Building Bazley's bound for ¹A₁, ³A₁ and ³B₂ in LiHe₂H⁶⁺ (75° rhombus, R = 1.25 bohr)

Two electrons move in the continuum around fixed nuclei: Li, He(1), H and He(2) go round a rhombus of side R, whose angle at Li is 75°, where R = 1.25. In atomic units Ĥ = h₁ + h₂ + 1/r₁₂, with h = −∇²/2 − 3/r_Li − 2/r_He(1) − 1/r_H − 2/r_He(2). Energies omit the nuclear repulsion, 2·2/1.25 + 2·6/1.25 + 4/1.522 + 3/1.983 ≈ 16.941. The point group is C2v, with Li at (0, 0, 0.74), He(1) at (0, 0.76, −0.25), H at (0, 0, −1.24) and He(2) at (0, −0.76, −0.25). In each of the sectors ¹A₁ (totally symmetric), ³A₁ and ³B₂ (transforming like y), the levels are E₀ ≤ E₁ ≤ …, with each multiplet counted once. Which configurations carry the lower bound on E₀?

Bounds are rounded outwards (lower ones down, upper ones up). Gaps and percentages come from the printed numbers.

The states of h below −1.59 are counted by the eigenvalues above 1 of its Birman–Schwinger kernel. Expanding that in 2024 Sturmians, with a bound on the rest, shows that eigenvalue number 29 is at most 0.96, so there are only 28: 12×a₁ + 7×b₂ + 6×b₁ + 3×a₂. Gaussian orbitals |i⟩ approximate those, and 2×b₁ + 5×a₁ + 3×b₂ + a₂ more, marked °, allow for correlation. Bounds on their residuals prove h ≥ Σ eᵢ|i⟩⟨i| − 1.59(1 − P), where P projects on all 39. These are the main ones used below, with their radius about the centre of charge, their mean inverse distance from each kind of centre (which shows where they sit) and their e:

orbital | √⟨r²⟩ | ⟨1/r_Li⟩ | ⟨1/r_He(1)⟩ | ⟨1/r_H⟩ | e
1a₁ | 0.844 | 2.69 | 0.94 | 0.57 | −8.421
2a₁ | 0.986 | 1.32 | 1.30 | 0.92 | −6.405
1b₂ | 1.05 | 0.84 | 1.51 | 0.74 | −5.905
3a₁ | 1.4 | 0.71 | 0.88 | 1.45 | −4.034
4a₁ | 1.7 | 0.87 | 0.71 | 0.51 | −3.675
2b₂ | 1.5 | 0.91 | 0.79 | 0.59 | −3.527
6a₁ | 2.1 | 0.67 | 0.57 | 0.52 | −2.856
3b₂ | 2.2 | 0.50 | 0.66 | 0.52 | −2.782
7b₂ | 3.8 | 0.33 | 0.39 | 0.33 | −1.646
13a₁° | 1.8 | 1.31 | 0.88 | 0.86 | −1.154
10b₂° | 2.2 | 0.69 | 1.09 | 0.61 | −0.447
17a₁° | 2.1 | 2.04 | 0.69 | 0.50 | −0.427

Without repulsion a configuration has its bare energy, the sum of its e. A state with an electron outside P is only known to lie above −8.421 − 1.59 = −10.011, a ceiling on every bound from these orbitals. Bazley's projection restores part of the repulsion: by Cauchy–Schwarz, 1/r₁₂ is at least the operator that is (Q r₁₂ Q)⁻¹ on a set Q of configurations and 0 elsewhere, so that replacement lowers every level. A bound is set either by an eigenvalue of the matrix inside Q or by something left outside. Q starts from the lowest configuration. Each later step adds the lowest one outside if that holds the bound down, and otherwise the one that gains most at that step. The first few give a certificate: with their bare energies D on a diagonal and a rounded matrix M ≥ Q r₁₂ Q, completing squares in D + M⁻¹ − x leaves as many negative ones as there are eigenvalues below x. That is done with the exact M⁻¹ and shown rounded, without terms under 0.0005, and rounding M and x can leave it a little below the table's row for the same configurations. The conclusions use each table's last row, and not these short certificates.

¹A₁ has 17·18/2 (a₁⊗a₁) + 10·11/2 (b₂⊗b₂) + 8·9/2 (b₁⊗b₁) + 4·5/2 (a₂⊗a₂) = 254 configurations. From above, 256 correlated Gaussians give −15.3566, which leaves 1.4854 to recover from bare (1a₁)².

added to Q | its bare energy | bound set by | E₀ ≥ | recovered
(1a₁)² | −8.421 − 8.421 = −16.842 | Q's matrix | −15.631 | 81.5%
1a₁ 2a₁ | −8.421 − 6.405 = −14.826 | Q's matrix | −15.596 | 83.9%
1a₁ 4a₁ | −8.421 − 3.675 = −12.096 | Q's matrix | −15.574 | 85.4%
(2a₁)² | −6.405 − 6.405 = −12.810 | Q's matrix | −15.559 | 86.4%
1a₁ 17a₁° | −8.421 − 0.427 = −8.848 | Q's matrix | −15.551 | 86.9%
1a₁ 6a₁ | −8.421 − 2.856 = −11.277 | Q's matrix | −15.544 | 87.4%
(1b₂)² | −5.905 − 5.905 = −11.810 | Q's matrix | −15.538 | 87.8%
all 254 |  | Q's matrix | −15.442 | 94.3%

For the first three, with x = −15.578:

rows of M | rows of M⁻¹, to four decimals | diagonal of D + M⁻¹ − x
0.827  −0.236  −0.176 | 1.3087  0.2588  0.1204 | 0.0447
−0.236  1.117  0.164 | 0.2588  0.9605  −0.0717 | 1.7125
−0.176  0.164  1.561 | 0.1204  −0.0717  0.6617 | 4.1437

The quadratic form is about 4.144(v₃ + 0.029v₁ − 0.017v₂)² + 1.711(v₂ + 0.152v₁)² + 0.0014v₁². Outside Q nothing is below (2a₁)² at −12.810, so E₀ ≥ −15.578, against the table's −15.574.

³A₁ has 17·16/2 (a₁⊗a₁) + 10·9/2 (b₂⊗b₂) + 8·7/2 (b₁⊗b₁) + 4·3/2 (a₂⊗a₂) = 215 configurations. From above, 256 correlated Gaussians give −14.0289, which leaves 0.7971 to recover from bare 1a₁ 2a₁.

added to Q | its bare energy | bound set by | E₀ ≥ | recovered
1a₁ 2a₁ | −8.421 − 6.405 = −14.826 | Q's matrix | −14.108 | 90.1%
2a₁ 4a₁ | −6.405 − 3.675 = −10.080 | Q's matrix | −14.099 | 91.2%
1a₁ 3a₁ | −8.421 − 4.034 = −12.455 | Q's matrix | −14.091 | 92.2%
2a₁ 3a₁ | −6.405 − 4.034 = −10.439 | Q's matrix | −14.087 | 92.7%
1a₁ 4a₁ | −8.421 − 3.675 = −12.096 | Q's matrix | −14.084 | 93.1%
1b₂ 2b₂ | −5.905 − 3.527 = −9.432 | Q's matrix | −14.081 | 93.5%
2a₁ 13a₁° | −6.405 − 1.154 = −7.559 | Q's matrix | −14.079 | 93.7%
all 215 |  | Q's matrix | −14.043 | 98.2%

For the first three, with x = −14.091:

rows of M | rows of M⁻¹, to four decimals | diagonal of D + M⁻¹ − x
1.393  −0.193  −0.199 | 0.7397  0.0749  0.0801 | 0.0047
−0.193  1.868  0.035 | 0.0749  0.5431  −0.0023 | 4.5541
−0.199  0.035  1.804 | 0.0801  −0.0023  0.5632 | 2.1992

The quadratic form is about 4.554(v₂ + 0.016v₁)² + 2.199(v₃ + 0.036v₁)² + 0.0005v₁². Outside Q nothing is below 1a₁ 4a₁ at −12.096, so E₀ ≥ −14.091.

³B₂ has 17·10 (a₁⊗b₂) + 8·4 (b₁⊗a₂) = 202 configurations. From above, 256 correlated Gaussians give −13.5350, which leaves 0.7910 to recover from bare 1a₁ 1b₂.

added to Q | its bare energy | bound set by | E₀ ≥ | recovered
1a₁ 1b₂ | −8.421 − 5.905 = −14.326 | Q's matrix | −13.614 | 90.0%
1b₂ 4a₁ | −5.905 − 3.675 = −9.580 | Q's matrix | −13.602 | 91.5%
1a₁ 3b₂ | −8.421 − 2.782 = −11.203 | Q's matrix | −13.593 | 92.7%
2a₁ 2b₂ | −6.405 − 3.527 = −9.932 | Q's matrix | −13.588 | 93.3%
1a₁ 10b₂° | −8.421 − 0.447 = −8.868 | Q's matrix | −13.584 | 93.8%
1a₁ 7b₂ | −8.421 − 1.646 = −10.067 | Q's matrix | −13.579 | 94.4%
1a₁ 2b₂ | −8.421 − 3.527 = −11.948 | Q's matrix | −13.577 | 94.7%
all 202 |  | Q's matrix | −13.549 | 98.2%

For the first three, with x = −13.594:

rows of M | rows of M⁻¹, to four decimals | diagonal of D + M⁻¹ − x
1.404  −0.228  −0.220 | 0.7359  0.0816  0.0662 | 0.0039
−0.228  1.961  0.117 | 0.0816  0.5205  −0.0187 | 4.5345
−0.220  0.117  2.302 | 0.0662  −0.0187  0.4417 | 2.8327

The quadratic form is about 4.535(v₂ + 0.018v₁ − 0.004v₃)² + 2.833(v₃ + 0.023v₁)² + 0.0008v₁². Outside Q nothing is below 2a₁ 1b₂ at −12.310, so E₀ ≥ −13.594, against the table's −13.593.

Taking out of the full Q every configuration with an orbital of one symmetry lowers the bounds by:

orbitals | ¹A₁ | ³A₁ | ³B₂
a₁ | 1.400 (to bare (1a₁)²) | 0.783 (to bare 1a₁ 2a₁) | 0.777 (to bare 1a₁ 1b₂)
b₂ | 0.023 | 0.007 | 0.777 (to bare 1a₁ 1b₂)
b₁ | 0.016 | 0.002 | 0.003
a₂ | under 0.001 | under 0.001 | 0.003

The full bounds took 28 s. In the vector that attains each (uncertified), the slack comes from the projected repulsion and from replacing h by e. Those two parts reach from the unrounded bound up to that vector's own true energy, and so need not add up to the gap to the Gaussians' upper bound. That gap is also given relative to the ionization energy (the ion's ground energy, from a separate trial function, less this level's upper bound: −8.418 + 15.356 = 6.938 for ¹A₁, −8.418 + 14.028 = 5.610 for ³A₁, −8.418 + 13.535 = 5.117 for ³B₂).

sector | leading weights | true − projected repulsion | ⟨h₁ + h₂⟩ − bare | gap
¹A₁ | (1a₁)² 0.956, 1a₁ 2a₁ 0.035, (2a₁)² 0.0026 | 1.3772 − 1.2862 = 0.0910 | 0.0071 | 0.0854 (1.2%)
³A₁ | 1a₁ 2a₁ 0.995, 1a₁ 3a₁ 0.0019 | 0.7757 − 0.7677 = 0.0080 | 0.0064 | 0.0141 (0.25%)
³B₂ | 1a₁ 1b₂ 0.996, 1a₁ 3b₂ 0.0011, 1a₁ 2b₂ 0.00070 | 0.7702 − 0.7625 = 0.0077 | 0.0070 | 0.0140 (0.27%)